A one-dimensional cluster ABCD with contact forces

The real line holds one particle A of mass 2, one particle B of mass 4, one particle C of mass 1 and a fixed centre D. H = Σpᵢ²/2mᵢ + Σgᵢⱼδ(xᵢ − xⱼ) over six pairs (ħ = 1), where g(AB) = −2, g(AC) = −1, g(AD) = −1, g(BC) = −3, g(BD) = −2 and g(CD) = −3. Is ABCD stable, and where is the bottom E of its spectrum?

Decimal bounds, including those on the margin of stability, are rounded outwards (lower ones down, upper ones up). Percentages come from the printed bounds.

A pair of reduced mass μ has the cusp exp(−κ|x|), with κ = −μg: κ(AB) = 2 × 4/3 = 8/3, κ(AC) = 1 × 2/3 = 2/3, κ(AD) = 1 × 2 = 2, κ(BC) = 3 × 4/5 = 12/5, κ(BD) = 2 × 4 = 8 and κ(CD) = 3 × 1 = 3. So AB is bound at −½ × 8/3 × 2 = −8/3, AC is bound at −½ × 2/3 × 1 = −1/3, AD is bound at −½ × 2 × 1 = −1, BC is bound at −½ × 12/5 × 3 = −18/5, BD is bound at −½ × 8 × 2 = −8 and CD is bound at −½ × 3 × 3 = −9/2.

Share each particle's kinetic energy equally among its attractive pairs (three for A, three for B, three for C), which then have reduced masses μ(AB) = 4, μ(AC) = 2, μ(AD) = 6, μ(BC) = 12/5, μ(BD) = 12 and μ(CD) = 3. That gives E ≥ −Σμg²/2 = −603/10 = −60.3000.

Barta: E is at least the least Hψ/ψ of any positive ψ. The product ψ of the six cusps cancels every δ, and decays in each gap at the rate a = Σκ of the pairs spanning it. With vᵢ = −∂ᵢ ln ψ/mᵢ, the twelve orderings up to reflection have
ordering | a | v | Hψ/ψ = −Σ½mv² | probability, rounded to sum to 1
ABCD | 16/3, 196/15, 13 | −8/3, −29/15, 1/15, 0 | −1313/90 | 0.0751
ABDC | 16/3, 196/15, 91/15 | −8/3, −29/15, 0, 91/15 | −2969/90 | 0.1608
ACBD | 16/3, 151/15, 13 | −8/3, −71/15, −11/15, 0 | −349/18 | 0.0974
ACDB | 16/3, 151/15, 196/15 | −8/3, −71/15, 0, 49/15 | −3569/90 | 0.0969
ADBC | 16/3, 43/3, 91/15 | −8/3, 0, 31/15, 91/15 | −613/18 | 0.1466
ADCB | 16/3, 43/3, 196/15 | −8/3, 0, 19/15, 49/15 | −2633/90 | 0.0681
BACD | 196/15, 196/15, 13 | −49/15, 0, 1/15, 0 | −1921/90 | 0.0306
BADC | 196/15, 196/15, 91/15 | −49/15, 0, 0, 91/15 | −3577/90 | 0.0656
BCAD | 196/15, 43/3, 13 | −49/15, −19/15, 2/3, 0 | −2033/90 | 0.0279
BDAC | 196/15, 151/15, 91/15 | −49/15, 0, 2, 91/15 | −3937/90 | 0.0852
CABD | 91/15, 151/15, 13 | −91/15, −2, −11/15, 0 | −2113/90 | 0.0856
CBAD | 91/15, 43/3, 13 | −91/15, −31/15, 2/3, 0 | −493/18 | 0.0602
The least value, in BDAC, proves E ≥ −3937/90 ≥ −43.7445. The probabilities go as 1/Πa, and averaging with their unrounded values gives E ≤ −30.3930.

The v need not be a gradient. Squaring ∂ᵢ + mᵢvᵢ proves E ≥ −max Σ½mv² whenever the separation speeds of two neighbours, before and after their exchange, add up to at least −2g: 4 for AB, 2 for AC, 2 for AD, 6 for BC, 4 for BD and 6 for CD. The centre D keeps v = 0. The optimum rounds to this, with v reversed and negated in mirror images.
ordering | v | Σ½mv²
ABCD | −3.9, −2.82, −0.83, 0 | 31.45925
ABDC | −3.13, −2.04, 0, 5.17 | 31.48455
ACBD | −3.6, −5.41, −1.4, 0 | 31.51405
ACDB | −2.83, −4.44, 0, 2.6 | 31.3857
ADBC | −2.36, 0, 1.96, 6.02 | 31.373
ADCB | −2.42, 0, 1.56, 3.5 | 31.5732
BACD | −3.87, −0.95, −1.14, 0 | 31.5061
BADC | −3.13, −0.22, 0, 4.86 | 31.452
BCAD | −3.85, −1.77, 0.42, 0 | 31.38785
BDAC | −2.62, 0, 1.78, 5.39 | 31.42325
CABD | −6.44, −2.63, −1.38, 0 | 31.4625
CBAD | −6.31, −2.39, 0.36, 0 | 31.46185
In ADBC, for instance, AD has 2.36 − 0.36 = 2 with DABC, DB has 1.96 + 2.04 = 4 with ABDC and BC has 4.06 + 1.94 = 6 with ADCB. Hence E ≥ −31.5732.

For an upper bound, let the rate in a gap depend freely on the two groups that it separates: a = 5.6 for A–BCD, 12.7 for B–ACD, 5.7 for C–ABD, 14.9 for D–ABC, 14.1 for AB–CD, 10.2 for AC–BD and 14.5 for AD–BC.
ordering | probability, rounded to sum to 1 | v | Σ½mv² | contacts Σga
ABCD | 0.0616 | −2.8, −2.125, −0.8, 0 | 17.19 | −11.2 − 42.3 − 44.7 = −98.2
ABDC | 0.1610 | −2.8, −2.125, 0, 5.7 | 33.12 | −11.2 − 28.2 − 17.1 = −56.5
ACBD | 0.0852 | −2.8, −4.6, −1.175, 0 | 21.18 | −5.6 − 30.6 − 29.8 = −66
ACDB | 0.0999 | −2.8, −4.6, 0, 3.175 | 38.58 | −5.6 − 30.6 − 25.4 = −61.6
ADBC | 0.1566 | −2.8, 0, 2.2, 5.7 | 33.77 | −5.6 − 29 − 17.1 = −51.7
ADCB | 0.0703 | −2.8, 0, 1.8, 3.175 | 29.62 | −5.6 − 43.5 − 38.1 = −87.2
BACD | 0.0272 | −3.175, −0.7, −0.8, 0 | 20.97 | −25.4 − 14.1 − 44.7 = −84.2
BADC | 0.0710 | −3.175, −0.7, 0, 5.7 | 36.90 | −25.4 − 14.1 − 17.1 = −56.6
BCAD | 0.0264 | −3.175, −1.8, −0.2, 0 | 21.82 | −38.1 − 14.5 − 14.9 = −67.5
BDAC | 0.0982 | −3.175, 0, 2.25, 5.7 | 41.47 | −25.4 − 10.2 − 5.7 = −41.3
CABD | 0.0837 | −5.7, −2.25, −1.175, 0 | 24.07 | −5.7 − 20.4 − 29.8 = −55.9
CBAD | 0.0589 | −5.7, −2.2, −0.2, 0 | 25.97 | −17.1 − 29 − 14.9 = −61
The unrounded entries give E ≤ −30.7643, and sums of 3, 8 and 24 such functions give −30.8473, −30.9537 and −31.0612 (0.63 s).

Against E ≤ −31.0612, relative gaps are 94% for shared kinetic energy, 41% for Barta and 1.2% for the unrounded v, whose bound is −31.4473 (20 ms). Uncertified, the optimum's multipliers (and the trial state) give probability 0.165 (0.162) to ABDC, 0.171 (0.162) to ADBC and 0.119 (0.107) to BDAC, the trial state's three likeliest orderings, while ⟨δ⟩ is 4.42 (4.34) for AB, 2.96 (2.89) for AC, 4.46 (4.54) for AD, 4.36 (4.26) for BC, 9.59 (9.60) for BD and 4.79 (4.70) for CD.

The same bound on the fragments gives thresholds of at least −21.9258 for A + BCD, at least −14.6427 for C + ABD, −25/3 for AC + BD, at least −7.9188 for D + ABC, −43/6 for AB + CD, at least −7.0294 for B + ACD and −23/5 for AD + BC. So ABCD is stable, by at least 9.1354, or about 29% of |E|.